Ising network of six spins with a mode that stretches one bond and shortens another

With Pauli matrices X, Y, Z, and no cut-off on the quanta, whose energy is the unit,
H = h + a†a + gV(a + a†), g = 0.8,
h = X₁ + X₂ + X₃ + X₄ + X₅ + X₆ + 0.5(Z₁Z₂ + Z₂Z₃ + Z₂Z₄ + Z₂Z₆ + Z₃Z₄ + Z₄Z₅ + Z₅Z₆),
V = −Z₃Z₄ + Z₄Z₅.
Enclose the lowest energy E.

Bounds are rounded outwards (lower ones down, upper ones up). Gaps come from the printed numbers.

h has the lowest level −6.417. With |A|² = A†A, dropping |a + gV|² leaves h − 0.64V² ≥ −8.072, where
V² = 2 − 2Z₃Z₅.
The bound ignores the commutators
C = [h, V] = 2i(Y₃Z₄ + Z₃Y₄ − Y₄Z₅ − Z₄Y₅),
D = [V, C] = −4(X₃ + X₅) − 8X₄ + 8Z₃X₄Z₅,
C†C = 16 + 8(X₃X₄ − Y₃Y₅ − Z₃Z₅ + X₄X₅).

Eigenstates have ⟨[H, Va]⟩ = ⟨(C − V)a − gV²⟩ = 0. Adding cg times this and its adjoint turns the square into |a + g(1 − c)V − gcC|², and leaves h − g²[(1 + c²)V² − c(1 − c)D + c²C†C]. Its lowest level, a lower bound on E for any c, is at least −7.579 at c = 0.05, −7.273 at 0.1, −7.232 at 0.15, −7.690 at 0.2 and −8.407 at 0.25 (near the best of eleven values tried, 20 ms in all). For c = 0.15 the operator is
h − 0.6544V² + 0.0816D − 0.0144C†C = −1.5392 + X₁ + X₂ + X₆ + 0.6736(X₃ + X₅) + 0.3472X₄ + 0.5(Z₁Z₂ + Z₂Z₃ + Z₂Z₄ + Z₂Z₆ + Z₃Z₄ + Z₄Z₅ + Z₅Z₆) − 0.1152(X₃X₄ − Y₃Y₅ + X₄X₅) + 1.424Z₃Z₅ + 0.6528Z₃X₄Z₅.

The adiabatic bound works with the coordinate q = (a + a†)/2 instead. The zero-point energy of an oscillator of frequency κ gives a†a ≥ (1 − κ²)q² − (1 − κ)/2, and what is left can be minimized at each q. The lowest level of h + 1.6qV is concave in q, so it lies above its chords, and its slope is at most 3.2 in size. At q = −2, −1.75, …, 2 it is at least −10.122, −9.4, −8.706, −8.055, −7.472, −6.988, −6.64, −6.448, −6.417, −6.55, −6.848, −7.298, −7.863, −8.504, −9.194, −9.914, −10.654. With κ = 0.15 the worst piece is −5.054 − 2.76q + 0.9775q² − 0.425, at q ≈ 1.412, so E ≥ −7.428. A finer and wider grid gives −7.423 at κ = 0.1, and a coherent state at q = 1.375 gives E ≤ −6.953.

Ritz gives −6.689 with 1 quantum, −6.822 with 2, −6.987 with 4 and −7.0562 with 8. From below, E ≥ x if every 64×64 pivot Fₙ = h + n − x − (n + 1)g²VFₙ₊₁⁻¹V is positive, where a completed square shows Fₙ ≥ n/2 for large n. With that and Ritz at 25 quanta, E is in [−7.0575230, −7.0575229] (0.1 s). Relative to the shift from h's level (≈ 0.641) the gaps are 158% (square), 27% (commutator) and 57% (adiabatic).

uncertified means | h | V² | D | C†C
lowest level at c = 0 | −6.07 | 3.13 | 18.20 | 28.95
at c = 0.15 | −5.05 | 3.36 | 5.17 | 27.96
Ritz state, with ⟨a†a⟩ ≈ 1.5 | −5.34 | 3.30 | 9.16 | 28.19

As g varies, with the lower bounds on the left:
g | square | commutator (c) | adiabatic (κ) | E | coherent state
0.2 | −6.497 | −6.448 (0.15) | −6.464 (0.93) | [−6.435, −6.434] | −6.417
0.4 | −6.755 | −6.547 (0.15) | −6.566 (0.75) | [−6.492, −6.491] | −6.420
0.6 | −7.254 | −6.746 (0.15) | −6.776 (0.4) | [−6.626, −6.625] | −6.438
0.8 | −8.072 | −7.232 (0.15) | −7.423 (0.1) | [−7.058, −7.057] | −6.953
1.2 | −10.847 | −9.908 (0.05) | −10.321 (0.05) | [−9.844, −9.843] | −9.829
1.6 | −15.114 | −14.310 (0.03) | −14.712 (0) | [−14.215, −14.214] | −14.208